Both bounds from the moments of r₁₂: masses 4/3 and 1 with the repulsion e^(−r/10)/(2r)

In the 3D continuum, two particles around a fixed centre have, in scaled units,
H = 3p₁²/8 + p₂²/2 − 1/r₁ − 1/r₂ + V, with V = e^(−r₁₂/10)/(2r₁₂).
Bound the lowest energy E.

Final and intermediate bounds are rounded outwards (lower ones down, upper ones up), with their terms rounded in the safe direction and Δ down. Gaps come from the printed bounds.

1. The bare state. Without V the ground state is φ = exp(−4r₁/3 − r₂), at −7/6, and the next level is 3/8 higher. That alone gives E ≥ −1.1667. Convolving the two clouds gives u = r₁₂ the density −(18432u/343 − 1024u²/49)e^(−2u) + (18432u/343 + 768u²/49)e^(−8u/3), so
⟨u⟩ = 5295/2744, ⟨u²⟩ = 75/16, ⟨u³⟩ ≈ 13.6750, ⟨u⁴⟩ = 23805/512;
⟨ue^(u/10)⟩ ≈ 2.47536, ⟨u²e^(u/10)⟩ ≈ 6.32116, ⟨u³e^(u/10)⟩ ≈ 19.3752, ⟨u⁴e^(u/10)⟩ ≈ 69.1947, ⟨u⁵e^(u/10)⟩ ≈ 281.982;
⟨e^(−u/10)/u⟩ ≈ 0.620291, ⟨e^(−u/10)⟩ ≈ 0.828372, ⟨ue^(−u/10)⟩ ≈ 1.52223, ⟨u²e^(−u/10)⟩ ≈ 3.52539, ⟨u³e^(−u/10)⟩ ≈ 9.81081.

2. Lower bounds. For any f(u), write ⟨f⟩φ as fφ plus a part orthogonal to φ. A state's overlap with the first is limited by its ⟨V⟩, and with the second by its excitation energy, through Cauchy–Schwarz. So E ≥ −7/6 + Δ whenever 0 < Δ < 3/8 and ⟨f⟩²/Δ ≥ ⟨f²/V⟩ + Var f/(3/8 − Δ).
f = 1 is Bazley's choice: ⟨1/V⟩ ≤ 4.9508 allows Δ = 0.2019, so E ≥ −0.9648.
f = 1 − 0.15u: f² = 1 − 0.3u + 0.0225u², ⟨f⟩ ≥ 0.71055, ⟨f²/V⟩ ≤ 2.0300 and Var f ≤ 0.02169. As 0.71055²/0.2314 ≥ 2.0300 + 0.02169/(3/8 − 0.2314), E ≥ −0.9353.
f = 1 − 0.2u + 0.012u²: f² = 1 − 0.4u + 0.064u² − 0.0048u³ + 0.000144u⁴, ⟨f⟩ ≥ 0.67031, ⟨f²/V⟩ ≤ 1.7908 and Var f ≤ 0.01987. As 0.67031²/0.2327 ≥ 1.7908 + 0.01987/(3/8 − 0.2327), E ≥ −0.9340.

3. Upper bounds. The trial state g(u)φ lies ⟨(7/8)g′² + Vg²⟩/⟨g²⟩ above −7/6.
g = 1: E ≤ −7/6 + 0.31015 ≤ −0.8565.
g = 1 + 0.3u: g² = 1 + 0.6u + 0.09u² and g′² = 0.09, so E ≤ −7/6 + (0.07875 + 0.62716)/2.5796 ≤ −0.8930.
g = 1 + 0.2u + 0.03u²: g² = 1 + 0.4u + 0.1u² + 0.012u³ + 0.0009u⁴ and g′² = 0.04 + 0.024u + 0.0036u², so E ≤ −7/6 + (0.09029 + 0.57750)/2.4465 ≤ −0.8937.

Result: −0.9340 ≤ E ≤ −0.8937. Relative to the trial energy's rise above step 1, 0.273, the gaps are 26.0% (constant f), 15.2% (linear f) and 14.8% (quadratic f).

Second case. Two particles around a fixed centre have, in scaled units,
H = 3p₁²/8 + p₂²/2 − 1/r₁ − 1/r₂ + V, with V = e^(−r₁₂/10)/(3r₁₂).

1. The bare state. Without V the ground state is φ = exp(−4r₁/3 − r₂), at −7/6, and the next level is 3/8 higher. That alone gives E ≥ −1.1667. Convolving the two clouds gives u = r₁₂ the density −(18432u/343 − 1024u²/49)e^(−2u) + (18432u/343 + 768u²/49)e^(−8u/3), so
⟨u⟩ = 5295/2744, ⟨u²⟩ = 75/16, ⟨u³⟩ ≈ 13.674995, ⟨u⁴⟩ = 23805/512;
⟨ue^(u/10)⟩ ≈ 2.4753616, ⟨u²e^(u/10)⟩ ≈ 6.3211602, ⟨u³e^(u/10)⟩ ≈ 19.375160, ⟨u⁴e^(u/10)⟩ ≈ 69.194663, ⟨u⁵e^(u/10)⟩ ≈ 281.98151;
⟨e^(−u/10)/u⟩ ≈ 0.62029068, ⟨e^(−u/10)⟩ ≈ 0.82837158, ⟨ue^(−u/10)⟩ ≈ 1.5222317, ⟨u²e^(−u/10)⟩ ≈ 3.5253906, ⟨u³e^(−u/10)⟩ ≈ 9.8108150.

2. Lower bounds. Now E ≥ −7/6 + Δ whenever 0 < Δ < 3/8 and ⟨f⟩²/Δ ≥ ⟨f²/V⟩ + Var f/(3/8 − Δ).
f = 1 is Bazley's choice: ⟨1/V⟩ ≤ 7.4261 allows Δ = 0.1346, so E ≥ −1.0321.
f = 1 − 0.18u: f² = 1 − 0.36u + 0.0324u², ⟨f⟩ ≥ 0.65266, ⟨f²/V⟩ ≤ 2.4825 and Var f ≤ 0.03124. As 0.65266²/0.1620 ≥ 2.4825 + 0.03124/(3/8 − 0.1620), E ≥ −1.0047.
f = 1 − 0.3u + 0.027u²: f² = 1 − 0.6u + 0.144u² − 0.0162u³ + 0.000729u⁴, ⟨f⟩ ≥ 0.54766, ⟨f²/V⟩ ≤ 1.6719 and Var f ≤ 0.02963. As 0.54766²/0.1654 ≥ 1.6719 + 0.02963/(3/8 − 0.1654), E ≥ −1.0013.

3. Upper bounds. The trial state g(u)φ lies ⟨(7/8)g′² + Vg²⟩/⟨g²⟩ above −7/6.
g = 1: E ≤ −7/6 + 0.20677 ≤ −0.9598.
g = 1 + 0.2u: g² = 1 + 0.4u + 0.04u² and g′² = 0.04, so E ≤ −7/6 + (0.035 + 0.33751)/1.9593 ≤ −0.9765.
g = 1 + 0.15u + 0.008u²: g² = 1 + 0.3u + 0.0385u² + 0.0024u³ + 0.000064u⁴ and g′² = 0.0225 + 0.0048u + 0.000256u², so E ≤ −7/6 + (0.02885 + 0.31217)/1.7951 ≤ −0.9766.

Result: −1.0013 ≤ E ≤ −0.9766. Relative to the trial energy's rise above step 1, 0.1901, the gaps are 29.2% (constant f), 14.8% (linear f) and 13.0% (quadratic f).

Third case. Two particles around a fixed centre have, in scaled units,
H = 3p₁²/8 + p₂²/2 − 1/r₁ − 1/r₂ + V, with V = e^(−r₁₂/10)/(4r₁₂).

1. The bare state. Without V the ground state is φ = exp(−4r₁/3 − r₂), at −7/6, and the next level is 3/8 higher. That alone gives E ≥ −1.1667. Convolving the two clouds gives u = r₁₂ the density −(18432u/343 − 1024u²/49)e^(−2u) + (18432u/343 + 768u²/49)e^(−8u/3), so
⟨u⟩ = 5295/2744, ⟨u²⟩ = 75/16, ⟨u³⟩ ≈ 13.6750, ⟨u⁴⟩ = 23805/512;
⟨ue^(u/10)⟩ ≈ 2.47536, ⟨u²e^(u/10)⟩ ≈ 6.32116, ⟨u³e^(u/10)⟩ ≈ 19.3752, ⟨u⁴e^(u/10)⟩ ≈ 69.1947, ⟨u⁵e^(u/10)⟩ ≈ 281.982;
⟨e^(−u/10)/u⟩ ≈ 0.620291, ⟨e^(−u/10)⟩ ≈ 0.828372, ⟨ue^(−u/10)⟩ ≈ 1.52223, ⟨u²e^(−u/10)⟩ ≈ 3.52539, ⟨u³e^(−u/10)⟩ ≈ 9.81081.

2. Lower bounds. Now E ≥ −7/6 + Δ whenever 0 < Δ < 3/8 and ⟨f⟩²/Δ ≥ ⟨f²/V⟩ + Var f/(3/8 − Δ).
f = 1 is Bazley's choice: ⟨1/V⟩ ≤ 9.9015 allows Δ = 0.1009, so E ≥ −1.0658.
f = 1 − 0.19u: f² = 1 − 0.38u + 0.0361u², ⟨f⟩ ≥ 0.63336, ⟨f²/V⟩ ≤ 3.0911 and Var f ≤ 0.03480. As 0.63336²/0.1241 ≥ 3.0911 + 0.03480/(3/8 − 0.1241), E ≥ −1.0426.
f = 1 − 0.34u + 0.034u²: f² = 1 − 0.68u + 0.1836u² − 0.02312u³ + 0.001156u⁴, ⟨f⟩ ≥ 0.50328, ⟨f²/V⟩ ≤ 1.8418 and Var f ≤ 0.03274. As 0.50328²/0.1282 ≥ 1.8418 + 0.03274/(3/8 − 0.1282), E ≥ −1.0385.

3. Upper bounds. The trial state g(u)φ lies ⟨(7/8)g′² + Vg²⟩/⟨g²⟩ above −7/6.
g = 1: E ≤ −7/6 + 0.15508 ≤ −1.0115.
g = 1 + 0.13u: g² = 1 + 0.26u + 0.0169u² and g′² = 0.0169, so E ≤ −7/6 + (0.01479 + 0.21535)/1.5809 ≤ −1.0210.
A quadratic term would gain less than 0.0003 (uncertified).

Result: −1.0385 ≤ E ≤ −1.0210. Relative to the trial energy's rise above step 1, 0.1457, the gaps are 30.7% (constant f), 14.8% (linear f) and 12.0% (quadratic f).